Sobolev-type inequalities for a three-term power-law potential in five dimensions

(a) A particle in five dimensions has H = −∇² + V with V = 2r⁴ + r²/2 − 4/r (ħ²/2m = 1). E₀ is its lowest energy. Bound E₀ from below by integrals over the classically allowed region.
(b) As in (a), with V = 2r⁴ + 2r² − 4/r.
(c) As in (a), with V = 2r⁴ + 9r² − 4/r.

Bounds are rounded outwards (lower ones down, upper ones up), and integrals are rounded up. Gaps and percentages come from the rounded numbers as printed.

(a) The ground state has no node, so work among radial states. Here ∇²ψ = ψ″ + 4ψ′/r, with weight r⁴.

On the line, a well −v binds with energy at most κ², where κ^(2p − 1) = Cₚ∫vᵖ, C₁ = 1/2, C₂ = 3/16 and C₃ = 5/36 (Keller's sharp form of Sobolev's inequality). In the variable ln r, H ≥ μ says that the well r²(μ − V) binds with κ ≤ 3/2. V increases, so for μ = V(R) it is enough that Cₚ∫r^(2p − 1)(μ − V)ᵖ dr over (0, R) is at most (3/2)^(2p − 1).

With r = Rs, μ − V = a(1 − s⁴) + b(1 − s²) + k(1/s − 1), where a = 2R⁴, b = R²/2 and k = 4/R. Let Iₚ = ∫r^(2p − 1)(μ − V)ᵖ over (0, R).

I₁ = R²(a/3 + b/4 + k/2) = 2R⁶/3 + R⁴/8 + 2R. At R = 1, with each term rounded up, that is at most 0.667 + 0.125 + 2 = 2.792, within the allowed 3, so E₀ ≥ 2 + 1/2 − 4 = −3/2 = −1.5.

I₂ = R⁴(a²/12 + 7ab/60 + 11ak/84 + b²/24 + bk/10 + k²/12) = R¹²/3 + 7R¹⁰/60 + R⁸/96 + 22R⁷/21 + R⁵/5 + 4R²/3. At R = 1.29, with each term rounded up, that is at most 7.08 + 1.49 + 0.08 + 6.23 + 0.72 + 2.22 = 17.82, within the allowed 18, so E₀ ≥ 2·1.29⁴ + (1/2)·1.29² − 4/1.29 > 3.26.

I₃ = R⁶(8a³/315 + 29a²b/560 + 68a²k/1365 + ab²/28 + 331abk/4620 + ak²/24 + b³/120 + 11b²k/420 + 9bk²/280 + k³/60) = 64R¹⁸/315 + 29R¹⁶/280 + R¹⁴/56 + 1088R¹³/1365 + R¹²/960 + 331R¹¹/1155 + 11R⁹/420 + 4R⁸/3 + 9R⁶/35 + 16R³/15. At R = 1.26, with each term rounded up, that is at most 13.02 + 4.18 + 0.46 + 16.09 + 0.02 + 3.65 + 0.21 + 8.48 + 1.03 + 2.14 = 49.28, within the allowed 2187/40, so E₀ ≥ 2·1.26⁴ + (1/2)·1.26² − 4/1.26 > 2.66.

Upper bound. The mean energy of any trial state is at least E₀. The state ψ = e^(−a²r²/2) has ⟨rⁿ⁺²⟩/⟨rⁿ⟩ = (n + 5)/(2a²) and ⟨r⟩ = 8/(3√π·a), and kinetic energy 5a²/2. So ⟨H⟩ = 5a²/2 + 35/(2a⁴) + 5/(4a²) − 16a/(3√π), which has a minimum near a = 1.70, and a = 5/3 gives E₀ ≤ 125/18 + 567/250 + 9/20 − 80/(9√π) < 4.65.

So 3.26 ≤ E₀ ≤ 4.65, a gap of 19% of the kinetic energy (7.23). Numerically (uncertified) E₀ ≈ 4.614. On the same scale the lower bounds −1.50, 3.26 and 2.66 miss it by 85%, 19% and 27%, and the upper by 0.50%.

(b) With r = Rs, μ − V = a(1 − s⁴) + b(1 − s²) + k(1/s − 1), where a = 2R⁴, b = 2R² and k = 4/R.

I₁ = R²(a/3 + b/4 + k/2) = 2R⁶/3 + R⁴/2 + 2R. At R = 0.95, with each term rounded up, that is at most 0.491 + 0.408 + 1.9 = 2.799, within the allowed 3, so E₀ ≥ 2·0.95⁴ + 2·0.95² − 4/0.95 > −0.78.

I₂ = R⁴(a²/12 + 7ab/60 + 11ak/84 + b²/24 + bk/10 + k²/12) = R¹²/3 + 7R¹⁰/15 + R⁸/6 + 22R⁷/21 + 4R⁵/5 + 4R²/3. At R = 1.23, with each term rounded up, that is at most 4 + 3.7 + 0.88 + 4.47 + 2.26 + 2.02 = 17.33, within the allowed 18, so E₀ ≥ 2·1.23⁴ + 2·1.23² − 4/1.23 > 4.35.

I₃ = R⁶(8a³/315 + 29a²b/560 + 68a²k/1365 + ab²/28 + 331abk/4620 + ak²/24 + b³/120 + 11b²k/420 + 9bk²/280 + k³/60) = 64R¹⁸/315 + 29R¹⁶/70 + 2R¹⁴/7 + 1088R¹³/1365 + R¹²/15 + 1324R¹¹/1155 + 44R⁹/105 + 4R⁸/3 + 36R⁶/35 + 16R³/15. At R = 1.21, with each term rounded up, that is at most 6.29 + 8.75 + 4.13 + 9.5 + 0.66 + 9.34 + 2.33 + 6.13 + 3.23 + 1.89 = 52.25, within the allowed 2187/40, so E₀ ≥ 2·1.21⁴ + 2·1.21² − 4/1.21 > 3.90.

Upper bound. The state ψ = e^(−a²r²/2) has ⟨rⁿ⁺²⟩/⟨rⁿ⟩ = (n + 5)/(2a²) and ⟨r⟩ = 8/(3√π·a), and kinetic energy 5a²/2. So ⟨H⟩ = 5a²/2 + 35/(2a⁴) + 5/a² − 16a/(3√π), which has a minimum near a = 1.77, and a = 7/4 gives E₀ ≤ 245/32 + 640/343 + 80/49 − 28/(3√π) < 5.89.

So 4.35 ≤ E₀ ≤ 5.89, a gap of 20% of the kinetic energy (7.87). Numerically (uncertified) E₀ ≈ 5.861. On the same scale the lower bounds −0.78, 4.35 and 3.90 miss it by 84%, 19% and 25%, and the upper by 0.37%.

(c) With r = Rs, μ − V = a(1 − s⁴) + b(1 − s²) + k(1/s − 1), where a = 2R⁴, b = 9R² and k = 4/R.

I₁ = R²(a/3 + b/4 + k/2) = 2R⁶/3 + 9R⁴/4 + 2R. At R = 0.8, with each term rounded up, that is at most 0.175 + 0.922 + 1.6 = 2.697, within the allowed 3, so E₀ ≥ 2·0.8⁴ + 9·0.8² − 4/0.8 = 987/625 > 1.579.

I₂ = R⁴(a²/12 + 7ab/60 + 11ak/84 + b²/24 + bk/10 + k²/12) = R¹²/3 + 21R¹⁰/10 + 27R⁸/8 + 22R⁷/21 + 18R⁵/5 + 4R²/3. At R = 1.06, with each term rounded up, that is at most 0.68 + 3.77 + 5.38 + 1.58 + 4.82 + 1.5 = 17.73, within the allowed 18, so E₀ ≥ 2·1.06⁴ + 9·1.06² − 4/1.06 > 8.863.

I₃ = R⁶(8a³/315 + 29a²b/560 + 68a²k/1365 + ab²/28 + 331abk/4620 + ak²/24 + b³/120 + 11b²k/420 + 9bk²/280 + k³/60) = 64R¹⁸/315 + 261R¹⁶/140 + 81R¹⁴/14 + 1088R¹³/1365 + 243R¹²/40 + 1986R¹¹/385 + 297R⁹/35 + 4R⁸/3 + 162R⁶/35 + 16R³/15. At R = 1.04, with each term rounded up, that is at most 0.42 + 3.5 + 10.02 + 1.33 + 9.73 + 7.95 + 12.08 + 1.83 + 5.86 + 1.2 = 53.92, within the allowed 2187/40, so E₀ ≥ 2·1.04⁴ + 9·1.04² − 4/1.04 > 8.227.

Upper bound. The state ψ = e^(−a²r²/2) has ⟨rⁿ⁺²⟩/⟨rⁿ⟩ = (n + 5)/(2a²) and ⟨r⟩ = 8/(3√π·a), and kinetic energy 5a²/2. So ⟨H⟩ = 5a²/2 + 35/(2a⁴) + 45/(2a²) − 16a/(3√π), which has a minimum near a = 2.05, and a = 2 gives E₀ ≤ 10 + 35/32 + 45/8 − 32/(3√π) < 10.701.

So 8.863 ≤ E₀ ≤ 10.701, a gap of 18% of the kinetic energy (10.5). Numerically (uncertified) E₀ ≈ 10.6452. On the same scale the lower bounds 1.579, 8.863 and 8.227 miss it by 86%, 17% and 23%, and the upper by 0.53%.